A moment hierarchy for spins 3/2 on a 15-site fragment of the kagome lattice

All 15 sites have spin s = 3/2. H = Σ J Sᵢ·Sⱼ over 18 bonds:
J = 1 on the path 5–6–…–11, 1–2, 1–3, 2–3, 2–4, 4–8, 4–9, 7–12, 8–12, 12–14, 13–14, 13–15, 14–15
It has 1.1×10⁹ states and 8 site symmetries. Enclose its ground-state energy E₀.

Bounds are rounded outwards (lower ones down, upper ones up). Gaps and percentages come from the printed bounds.

Luttinger–Tisza. As a matrix, J + diag(μ) ⪰ 0 for μ = 1 on {1,3,5,11,13,15} and 2 on {2,4,6…10,12,14}. Then H + ½Σ μSᵢ² is a sum of squares, and E₀ ≥ −½Σ μ s(s+1) = −½(6×1×3.75 + 9×2×3.75) ≥ −45.000. With s² instead, unentangled states have ⟨H⟩ ≥ −27.000.

Or split H into solvable pieces and their symmetry images, and add up the minima. S(A) sums the spins on the sites A:
  0.5 S(1,2,3)² ≥ 0.5×(1/2)×(3/2) = 0.375; likewise S(13,14,15)²
  0.5 S(4,8,9)² ≥ 0.5×(1/2)×(3/2) = 0.375; likewise S(7,8,12)²
  S₆·S(5,7) ≥ −(3/2)×(3 + 1) = −6; likewise S₁₀·S(9,11)
  S₂·S₄ ≥ −(3/2)×(3/2 + 1) = −3.75; likewise S₁₂·S₁₄
Subtract the squares' s(s+1) terms, 6×3.75 = 22.5. So E₀ ≥ 2×0.375 + 2×0.375 − 2×6 − 2×3.75 − 22.5 = −40.5. Luttinger–Tisza's optimum would make S₆·S(5,7) ≈ −7.5, below its minimum.

Matrix-product states of spin 3/2 keeping 10, 30 and 100 multiplets (4 s) certify E₀ ≤ −35.876, −36.066 and −36.067. From below, minimize ⟨H⟩ over moments that obey ⟨O†O⟩ ≥ 0 for O in a growing span of operators, and two commutator conditions that any ground state meets. Quadratics are Sᵢ·Sⱼ, Sᵢ×Sⱼ and the symmetric traceless tensors SᵢᵃSⱼᵇ (also with i = j). Gaps are relative to the best trial energy, −36.067:
  the identity and the 15 spins, which is Luttinger–Tisza with the best μ (43 moments, <0.1 s): E₀ ≥ −45.000, gap 25%
  + quadratics on the 18 bonds (324 moments, <0.1 s): E₀ ≥ −37.186, gap 3.1%
  + quadratics on 36 pairs within distance 2 (728 moments, 0.3 s): E₀ ≥ −36.853, gap 2.2%
  + quadratics on all 105 pairs (1771 moments, 3 s): E₀ ≥ −36.692, gap 1.7%
  + ⟨[H, Sᵢ·Sⱼ×Sₖ]⟩ = 0 (1771 moments, 3 s): E₀ ≥ −36.640, gap 1.6%
  + ⟨[O†, [H, O]]⟩ ≥ 0 (1771 moments, 10 s): E₀ ≥ −36.576, gap 1.4%
  + Sᵢ(Sⱼ·Sₖ) and Sᵢ·Sⱼ×Sₖ on connected sites (3324 moments, 22 s): E₀ ≥ −36.311, gap 0.68%
So −2.4208 ≤ E₀/15 ≤ −2.4044. Entanglement gains at least −27 + 36.067 = 9.067, and the enclosure's width, 0.244, is 2.7% of that.

The quadratics gain 8.308 in reaching −36.692. That bound falls to −37.220 (6% of the gain lost) without Sᵢ·Sⱼ, falls to −42.166 (66% of the gain lost) without Sᵢ×Sⱼ and falls to −36.709 (under 1% of the gain lost) without the tensors.

Uncertified mean ⟨Sᵢ·Sⱼ⟩ in the last relaxation (trial state in brackets), for 28 of the 105 pairs:
  distance 1: −1.26 (−1.15) on 4 pairs like 1–2, −2.56 (−2.75) on 2 pairs like 1–3, −2.76 (−2.81) on 2 pairs like 2–4, −1.30 (−1.45) on 2 pairs like 4–8, −1.74 (−1.41) on 2 pairs like 4–9, −3.20 (−3.16) on 2 pairs like 5–6, −2.66 (−2.70) on 2 pairs like 6–7
  distance 2: 0.78 (0.70) on 4 pairs like 1–4
  distance 3: −0.28 (−0.35) on 4 pairs like 1–8
  distance 4: 0.10 (0.13) on 4 pairs like 1–7
The pieces' gap of 12% arises as the trial state's unrounded correlations give 0.5 S(1,2,3)² ≈ 0.58 against 0.375, 0.5 S(4,8,9)² ≈ 1.31 against 0.375, S₆·S(5,7) ≈ −5.86 against −6 and S₂·S₄ ≈ −2.81 against −3.75.

With ⟨H⟩ at most the trial energy, quadratics and commutators certify that in any ground state ⟨Sᵢ·Sⱼ⟩, averaged over the 4 pairs like 1–2, is in [−1.85, −0.67], out of [−3.75, 2.25]. Likewise S(S+1) ≤ 12.3, so the total spin is at most 5/2.